A Delsarte–Yudin test of the axes through a cyclic code of length 6 and dimension 4 over GF(3) as a ground state of 1/r on ℝP¹¹

N = 81 undirected axes in ℝ¹² act as classical particles. Two at an angle θ have the distance r = sin θ. The energy E sums 1/r over all 3240 pairs, and E₀ is its minimum. The candidate is the axes through the sequences of length 6 over GF(3) that obey the linear recurrence with characteristic polynomial z⁴ + z² + 1, with each symbol replaced by a vertex of an equilateral triangle centred at 0 and the whole vector normalized.

Bounds are rounded outwards (lower ones down, upper ones up). Unlike other decimals, differences from a bound (also as percentages) use its printed value.

Words that differ in w places have the inner product 1 − (1/4)w. The code is linear, and listing it gives each word's partners as 12 at w = 2, 4 at w = 3, 36 at w = 4, 24 at w = 5, 4 at w = 6. For axes these inner products are squared.

With t = cos²θ, a pair has f(t) = 1/(1 − t)^(1/2). The zonal polynomials of ℝP¹¹ are P₁ = (12t − 1)/11, P₂ = (224t² − 84t + 3)/143, P₃ = (384t³ − 288t² + 48t − 1)/143, P₄ = (12672t⁴ − 14784t³ + 5040t² − 504t + 7)/2431, … Decimals are calculated from unrounded values, and then rounded.
t | partners n | f | P₁ | P₂ | P₃ | P₄
0 | 36 | 1 | −1/11 | 3/143 | −1/143 | 7/2431
1/16 | 28 | 1.0328 | −1/44 | −1/104 | 31/4576 | −383/113152
1/4 | 16 | 1.1547 | 2/11 | −4/143 | −1/143 | 29/4862
So E/N = ½ Σ n f = 41.697. The candidate's structure factors S_k = 1 + Σ n P_k are S₁ = 0, S₂ = 27/26, S₃ = 945/1144, S₄ = 2403/2176, so it's a 1-design. Any configuration's S_k are sums of squares, and for h = Σ c_k P_k,
2E/N = 81c₀ − h(1) + Σ n (f − h) + Σ_(k≥1) c_k S_k.
A bound needs h ≤ f and c₁, c₂, … ≥ 0.

Interpolating f at its own 0, 1/16, 1/16, 1/4, 1/4 gives Newton coefficients 1, 0.524729, 0.417526, 0.449057, 0.514017, and h = 1.05098 + 0.659736 P₁ + 0.521577 P₂ + 0.318766 P₃ + 0.0986092 P₄. It proves E₀/N ≥ 41.239, and misses the candidate by (c₂S₂ + c₃S₃ + c₄S₄)/2 ≈ 0.46.

In an ideal 2-design, the 80 partners would have Σt = 23/4, Σt² = 25/56. Radau quadrature puts them at 0 and the root of 322t − 25, that is at 0, 0.0776, with weights 5.94, 74.06. Let h touch f nearby. The divided differences of f at 0, 1/7, 1/7 are
order 0: 1, 1.08012, 1.08012
order 1: 0.560864, 0.630072
order 2: 0.484455
Newton's products expand as
t = 1/12 + (11/12) P₁
t(t − 1/7) = 1/168 + (143/672) P₁ + (143/224) P₂
So h = 1.04962 + 0.617216 P₁ + 0.309273 P₂. The slack f − h = t(t − 1/7)² f⁽³⁾(ξ)/6 is nonnegative, like every derivative of f. Hence E₀/N ≥ (81c₀ − h(1))/2 ≈ (81 × 1.04962 − 1.97611)/2, and
41.521 ≤ E₀/N ≤ 41.697.

These bounds differ by 0.176, which is 50% of the 0.351 saved over random positions. Of the slack, 1.4% comes from t = 1/16, 6.9% from t = 1/4 and 91.7% from S₂. The candidate is not a ground state: numerical descent reaches a verified E/N ≤ 41.541, which is below the candidate's E/N by 0.156, or 89% of the gap. So 41.521 ≤ E₀/N ≤ 41.541.

Lower degrees give 41.51 (degree 1, contacts at 0.072).